A particle in a convex quadrilateral

The vertices are A(0, 0), B(1, 0), C(3, 2) and D(1, 2). Bound the lowest eigenvalue λ of the continuum −∇² with hard walls.

Bounds are rounded outwards (lower ones down, upper ones up), and mean energies are rounded up. Gaps and errors come from the printed bounds.

Each side has a linear function d that vanishes on it, and a point's distance from it is d/|∇d|.

side | function | length | value at (1, 1) | length/distance
AB | d₁ = y | 1 | 1 | 1
BC | d₂ = y + 1 − x | 2√2 | 1 | 4
CD | d₃ = 2 − y | 2 | 1 | 2
DA | d₄ = 2x − y | √5 | 1 | 5

The area is S = 3, the perimeter P = 8.0645, and the last column adds up to Q = 12.000. As 2d₂ + d₃ + d₄ = 4, the inradius is R ≤ 4/(2√2 + 1 + √5) ≤ 0.6596. With j = 2.4048255… the first zero of J₀, the classical inequalities for convex regions give:

name | inequality | bound
Hersch | λ ≥ (π/2R)² | 5.671
Makai | λ ≥ (πP/4S)² | 4.457
Faber–Krahn | λ ≥ πj²/S | 6.056
Pólya–Szegő | λ ≤ j²Q/2S | 11.57
Pólya | λ ≤ (πP/2S)² | 17.84

Next, |∇ψ|² = (1/13)(2∂xψ + 3∂yψ)² + (1/13)(3∂xψ − 2∂yψ)². The longest chords in these directions are (2/3)×(2, 3) (between B and (7/3, 2)) and (2/5)×(3, −2) (between D and (11/5, 6/5)). On a chord t×v, the squared derivative along v costs at least π²/t², so λ ≥ π²(9/52 + 25/52) ≥ 6.453.

Barta's bound is the infimum of −∇²φ/φ for a positive φ. With φ = d₂ d₃^0.5 d₄^0.8 that ratio is

0.25/d₃² + 0.8/d₄² + 1/(d₂d₃) + 4.8/(d₂d₄) − 0.8/(d₃d₄).

Exact Bernstein coefficients on 14 triangles show it to be at least 5.19. At (1.3, 1.3), where d = (1.3, 1, 0.7, 1.3), it is 5.225. This bound is below Faber–Krahn's.

Crouzeix–Raviart elements prove λ₂ ≥ 14.6, so Temple's bound is mean − variance/(14.6 − mean). The trial states are d₁d₂d₃d₄ times a polynomial. The mean energy and variance below belong to the polynomial that is best for Temple, and Rayleigh's upper bound has its own.

degree | terms | mean | variance | Temple | Rayleigh | gap/Rayleigh | time
0 | 1 | 9.656 | 44.5 | 0.655 | 9.656 | 93% | 7 ms
1 | 3 | 9.230 | 26.54 | 4.287 | 9.218 | 53% | 9 ms
2 | 6 | 8.9105 | 6.563 | 7.756 | 8.780 | 12% | 10 ms
4 | 15 | 8.943 | 2.97 | 8.417 | 8.701 | 3.3% | 20 ms
6 | 28 | 9.0283 | 2.74 | 8.536 | 8.695 | 1.8% | 30 ms
8 | 45 | 9.0337 | 2.504 | 8.583 | 8.69278 | 1.3% | 40 ms

Lehmann–Goerisch with 501 quintic finite-element functions gives 8.692037 ≤ λ ≤ 8.692042. Measured from the latter, Temple's error at degree 8 is about 150 times Rayleigh's. At B, with 135.0°, ψ grows as r^1.33, but these polynomials as r².